A one-dimensional cluster A₃BC with contact forces

The real line holds three bosons A of mass 2, one particle B of mass 9 and a fixed centre C. H = Σpᵢ²/2mᵢ + Σgᵢⱼδ(xᵢ − xⱼ) over ten pairs (ħ = 1), where g(AA) = −2, g(AB) = 0, g(AC) = −1 and g(BC) = −1. Is A₃BC stable, and where is the bottom E of its spectrum?

Decimal bounds, including those on the margin of stability, are rounded outwards (lower ones down, upper ones up). Percentages come from the printed bounds.

A pair of reduced mass μ has the cusp exp(−κ|x|), with κ = −μg: κ(AA) = 2 × 1 = 2, κ(AB) = 0 × 18/11 = 0, κ(AC) = 1 × 2 = 2 and κ(BC) = 1 × 9 = 9. So A₂ is bound at −½ × 2 × 2 = −2, AC is bound at −½ × 2 × 1 = −1 and BC is bound at −½ × 9 × 1 = −9/2.

Share each particle's kinetic energy equally among its attractive pairs (three for A, one for B), which then have reduced masses μ(AA) = 3, μ(AC) = 6 and μ(BC) = 9. That gives E ≥ −Σμg²/2 = −63/2 = −31.5000.

Barta: E is at least the least Hψ/ψ of any positive ψ. The product ψ of the ten cusps cancels every δ, and decays in each gap at the rate a = Σκ of the pairs spanning it. With vᵢ = −∂ᵢ ln ψ/mᵢ, the ten orderings up to reflection have
ordering | a | v | Hψ/ψ = −Σ½mv² | probability
AAABC | 6, 8, 6, 15 | −3, −1, 1, −1, 0 | −31/2 | 3/20
AAACB | 6, 8, 6, 9 | −3, −1, 1, 0, 1 | −31/2 | 1/4
AABAC | 6, 8, 17, 15 | −3, −1, −1, 1, 0 | −31/2 | 9/170
AABCA | 6, 8, 17, 6 | −3, −1, −1, 0, 3 | −47/2 | 9/68
AACAB | 6, 8, 15, 9 | −3, −1, 0, 3, 1 | −47/2 | 1/10
AACBA | 6, 8, 15, 6 | −3, −1, 0, 1, 3 | −47/2 | 3/20
ABAAC | 6, 15, 17, 15 | −3, −1, −1, 1, 0 | −31/2 | 12/425
ABACA | 6, 15, 17, 6 | −3, −1, −1, 0, 3 | −47/2 | 6/85
ACAAB | 6, 17, 15, 9 | −3, 0, 1, 3, 1 | −47/2 | 4/85
BAAAC | 9, 15, 17, 15 | −1, −3, −1, 1, 0 | −31/2 | 8/425
The least value, in AABCA, AACAB, AACBA, ABACA and ACAAB, proves E ≥ −47/2 = −23.5000. The probabilities go as 1/Πa, and averaging gives E ≤ −39/2 = −19.5000.

The v need not be a gradient. Squaring ∂ᵢ + mᵢvᵢ proves E ≥ −max Σ½mv² whenever the separation speeds of two neighbours, before and after their exchange, add up to at least −2g: 4 for AA, 0 for AB, 2 for AC and 2 for BC. The centre C keeps v = 0. The optimum rounds to this, with v reversed and negated in mirror images.
ordering | v | Σ½mv²
AAABC | −3.61, −1.61, 0.39, −0.99, 0 | 20.18675
AAACB | −3.6, −1.6, 0.4, 0, 1.01 | 20.27045
AABAC | −3.53, −1.53, −1.09, 0.29, 0 | 20.23235
AABCA | −3.06, −1.06, −0.99, 0, 2.29 | 20.14175
AACAB | −3.07, −1.07, 0, 2.4, 0.92 | 20.1386
AACBA | −2.93, −0.93, 0, 1.01, 2.49 | 20.24035
ABAAC | −3.47, −1.12, −1.56, 0.44, 0 | 20.3129
ABACA | −2.94, −1, −1.07, 0, 2.44 | 20.2421
ACAAB | −2.52, 0, 0.93, 2.93, 0.99 | 20.21065
BAAAC | −1.13, −3.48, −1.48, 0.52, 0 | 20.31725
In AACBA, for instance, AA has 2 × 2 = 4, AC has 0.93 + 1.07 = 2 with ACABA, CB has 1.01 + 0.99 = 2 with AABCA and BA has 1.48 − 1.48 = 0 with AACAB. Hence E ≥ −20.31725.

For an upper bound, let the rate in a gap depend freely on the two groups that it separates: a = 5.9 for A–A₂BC, 9.3 for B–A₃C, 16.5 for C–A₃B, 8.5 for A₂–ABC, 14.8 for AB–A₂C, 17.2 for AC–A₂B and 7.7 for BC–A₃.
ordering | probability, rounded to sum to 1 | v | Σ½mv² | contacts Σga
AAABC | 0.1184 | −2.95, −1.3, 0.4, −44/45, 0 | 14.85 | −11.8 − 17 − 16.5 = −45.3
AAACB | 0.2100 | −2.95, −1.3, 0.4, 0, 31/30 | 15.36 | −11.8 − 17 − 7.7 − 9.3 = −45.8
AABAC | 0.0530 | −2.95, −1.3, −29/30, 0.35, 0 | 14.72 | −11.8 − 16.5 = −28.3
AABCA | 0.1482 | −2.95, −1.3, −29/30, 0, 2.95 | 23.30 | −11.8 − 17.2 − 5.9 = −34.9
AACAB | 0.1093 | −2.95, −1.3, 0, 2.75, 31/30 | 22.76 | −11.8 − 8.5 − 14.8 = −35.1
AACBA | 0.1723 | −2.95, −1.3, 0, 89/90, 2.95 | 23.50 | −11.8 − 8.5 − 14.8 = −35.1
ABAAC | 0.0304 | −2.95, −89/90, −1.2, 0.35, 0 | 14.67 | −34.4 − 16.5 = −50.9
ABACA | 0.0851 | −2.95, −89/90, −1.2, 0, 2.95 | 23.25 | −17.2 − 5.9 = −23.1
ACAAB | 0.0540 | −2.95, 0, 1.2, 2.75, 31/30 | 22.51 | −5.9 − 17.2 − 29.6 = −52.7
BAAAC | 0.0193 | −31/30, −2.75, −1.2, 0.35, 0 | 13.93 | −29.6 − 34.4 − 16.5 = −80.5
The unrounded entries give E ≤ −19.7903, and sums of 3, 8 and 24 such functions, with identical particles told apart and then symmetrized, give −19.9251, −19.9883 and −20.0114 (3.8 s).

Against E ≤ −20.0114, relative gaps are 57% for shared kinetic energy, 17% for Barta and 1.0% for the unrounded v, whose bound is −20.2124 (30 ms). Uncertified, the optimum's multipliers (and the trial state) give probability 0.209 (0.193) to AACBA, 0.172 (0.192) to AAACB and 0.171 (0.160) to AABCA, the trial state's three likeliest orderings, while ⟨δ⟩ is 3.28 (3.23) for AA, 2.93 (2.90) for AB, 3.91 (3.84) for AC and 8.99 (8.99) for BC.

The same bound on the fragments gives thresholds of at least −15.7334 for B + A₃C, −25/2 for BC + A₃, at least −10.0459 for A + A₂BC, at least −8.0001 for C + A₃B, −15/2 for A₂ + ABC, at least −5.5556 for AB + A₂C and at least −3.0001 for AC + A₂B. So A₃BC is stable, by at least 4.2780, or about 21% of |E|.